Bounds on the spin states of a dimer of edge-sharing t₂g ions with six electrons

The cluster has six orbitals and six electrons, with model parameters in eV:
- ion A: orbitals xz, yz and xy at ε = 0, with xy raised by 0.3; U = 2, J = 0.3
- ion B: orbitals xz, yz and xy at ε = −2, with xy raised by 0.3; U = 2, J = 0.3
Each atom has Σ εᵢnᵢ + U Σ nᵢ↑nᵢ↓, plus Kanamori's (U − 5J/2)nᵢnⱼ − 2J Sᵢ·Sⱼ + J(c†ᵢ↑c†ᵢ↓cⱼ↓cⱼ↑ + h.c.) for each pair of its orbitals. The hopping −t Σσ (c†ᵢσ cⱼσ + h.c.) has t = 1.4 for A(xy)–B(xy); t = −0.2 for A(xz)–B(yz) and A(yz)–B(xz).

E(S) is this finite model's lowest energy with total spin S, measured from 1.2 eV, the rounded minimum without hopping. Which spin is lowest, and how much of the Hilbert space does a proof need?

Bounds are rounded outwards (lower ones down, upper ones up, after a tiny safety margin that can shift even round values). Unless stated otherwise, differences and percentages come from the printed numbers.

Write n(s) for an atom with n electrons and spin s. The atomic multiplets used below are
- A: 1(1/2) at 0; 2(1) at 1.1 and 1.4; 2(0) at 1.7 and 2; 3(3/2) at 3.6; 3(1/2) at 4.376, 4.5 and 5.224; 4(1) at 8.4 and 8.7; 4(0) at 9.3
- B: 2(1) at −2.9 and −2.6; 2(0) at −2.3; 3(3/2) at −2.4; 3(1/2) at −1.624, −1.5 and −0.776; 4(1) at 0.4 and 0.7; 4(0) at 1 and 1.3; 5(1/2) at 4.6

Sort the states of spin S into classes by the multiplet on each atom. If a state's parts have lengths xₖ, then ⟨H⟩ ≥ Σ fₖxₖ² − 2Σ τₖₗxₖxₗ, where fₖ is class k's atomic energy and τₖₗ, for l < k, is the norm of the hopping between two classes. So this comparison matrix's lowest eigenvalue bounds E(S) from below. H also conserves the parity of the electron count in each of {A(xz), B(yz)}, {A(yz), B(xz)} and {A(xy), B(xy)}, so each parity sector can have its own matrix, and E(S) is at least the least of their bounds. Numerically a lowest state lies in (even, even, even) for S = 0 and 3. There the matrix has 39 classes for S = 0 and one class for S = 3, of which the table lists the main ones.

class | A B | f | τ to earlier rows, S = 0 | τ to earlier rows, S = 3 | x² at the bound, S = 0 | true weight
1 | 3(3/2) 3(3/2) | 0 | – | – | 0.285 | 0.426
2 | 2(1) 4(1) | 1.1 + 0.7 − 1.2 = 0.6 | 1.62 to 1 | no such state | 0.234 | 0.287
3 | 2(1) 4(1) | 1.4 + 0.4 − 1.2 = 0.6 | 0.327 to 1 | no such state | 0.115 | 0.097
4 | 3(1/2) 3(1/2) | 1.552 | 0.122 to 2, 0.606 to 3 | no such state | 0.014 | 0.011
5 | 2(0) 4(0) | 1.7 + 1.3 − 1.2 = 1.8 | 0.100 to 4 | no such state | 0.042 | 0.003
6 | 2(0) 4(0) | 2 + 1 − 1.2 = 1.8 | 0.350 to 4 | no such state | 0.017 | 0.012
7 | 3(1/2) 3(1/2) | 1.8 | 1.14 to 2, 0.252 to 3, 1.98 to 5, 0.332 to 6 | no such state | 0.141 | 0.061
8 | 3(1/2) 3(1/2) | 4.376 − 0.776 − 1.2 = 2.4 | 0.296 to 2, 0.251 to 3, 0.241 to 5, 0.145 to 6 | no such state | 0.012 | 0.002
9 | 3(1/2) 3(1/2) | 5.224 − 1.624 − 1.2 = 2.4 | 0.0507 to 2, 1.46 to 3, 0.0414 to 5, 0.845 to 6 | no such state | 0.028 | 0.017
10 | 3(1/2) 3(1/2) | 3.248 | 0.122 to 2, 0.606 to 3, 0.100 to 5, 0.350 to 6 | no such state | 0.007 | 0.005
11 | 1(1/2) 5(1/2) | 3.4 | 0.346 to 2, 1.71 to 3, 0.283 to 5, 0.990 to 6 | no such state | 0.028 | 0.025
12 | 4(1) 2(1) | 8.4 − 2.6 − 1.2 = 4.6 | 0.327 to 1, 0.606 to 4, 0.252 to 7, 1.46 to 8, 0.251 to 9, 0.606 to 10 | no such state | 0.009 | 0.004
13 | 4(1) 2(1) | 8.7 − 2.9 − 1.2 = 4.6 | 1.62 to 1, 0.122 to 4, 1.14 to 7, 0.0507 to 8, 0.296 to 9, 0.122 to 10 | no such state | 0.040 | 0.044
14 | 4(0) 2(0) | 5.8 | 0.100 to 4, 1.98 to 7, 0.0414 to 8, 0.241 to 9, 0.100 to 10 | no such state | 0.010 | 0.0006
the rest | … | … | … | … | 0.018 | 0.005

With their entries unrounded, the whole matrices' lowest eigenvalues are at least −2.331 and −0.001. Next, keep all states below a cut in f. Alone they give an upper bound. Keeping their coupling to the rest, whose own block is replaced by floors from its comparison matrix, gives a lower bound. For S = 0 the cuts keep 10, 98, 147, 165 and 174 of 175 states. The last row is a verified diagonalization, and the others took 1 s in all.

method | E(0) | E(1) | E(2) | E(3)
classes by charge alone | ≥ −2.941 | ≥ −2.678 | ≥ −2.184 | ≥ −0.001
classes by multiplet | ≥ −2.359 | ≥ −2.633 | ≥ −1.806 | ≥ −0.001
classes by multiplet and parity | ≥ −2.331 | ≥ −2.603 | ≥ −1.806 | ≥ −0.001
cut at 1 eV | [−2.331, −1.376] | [−2.603, −1.388] | [−1.764, −1.433] | [−0.001, 0.001]
cut at 3 eV | [−2.330, −1.573] | [−2.081, −1.527] | [−1.764, −1.433] | [−0.001, 0.001]
cut at 6 eV | [−2.036, −2.026] | [−1.934, −1.932] | [−1.764, −1.763] | [−0.001, 0.001]
cut at 10 eV | [−2.033, −2.028] | [−1.934, −1.932] | [−1.764, −1.763] | [−0.001, 0.001]
cut at 16 eV | [−2.033, −2.032] | [−1.934, −1.933] | [−1.764, −1.763] | [−0.001, 0.001]
all states | [−2.0322, −2.0321] | [−1.9340, −1.9339] | [−1.7637, −1.7636] | [−0.0001, 0.0001]

For S = 0 the multiplet bound in the sector shown misses the last row's upper end by 0.2989 eV, or 15% of |E(0)|, which measures the gain from hopping. Making the true state's couplings between classes all negative accounts for 23% of the unrounded slack; that part is interference around loops of classes. The ground state is a singlet, and the triplet is 98.1 to 98.3 meV higher. Given its upper bound, the rows down to the cut at 6 eV already exclude the other spins shown. Comparing the bounds by multiplet and parity with each other would wrongly favour S = 1. Successive intervals from S = 0 are in the ratio 1 : 1.73 : 17.96, where a Heisenberg coupling gives 1 : 2 : 3 and pure double exchange gives equal ones.

With every hopping scaled, the bound by multiplet and parity and a numerical eigenvector give these brackets.

factor | E(0) | E(1) | E(2) | E(3) | width/|E(0)|
0.25 | [−0.2559, −0.2525] | [−0.2357, −0.2264] | [−0.1686, −0.1650] | [−0.00001, 0.00001] | 1.3%
0.5 | [−0.795, −0.753] | [−0.836, −0.707] | [−0.622, −0.605] | [−0.00001, 0.00001] | 5.6%
1.5 | [−4.173, −3.517] | [−4.589, −3.322] | [−3.103, −3.035] | [−0.00001, 0.00001] | 19%
2 | [−6.127, −5.110] | [−6.642, −4.786] | [−4.446, −4.354] | [−0.00001, 0.00001] | 20%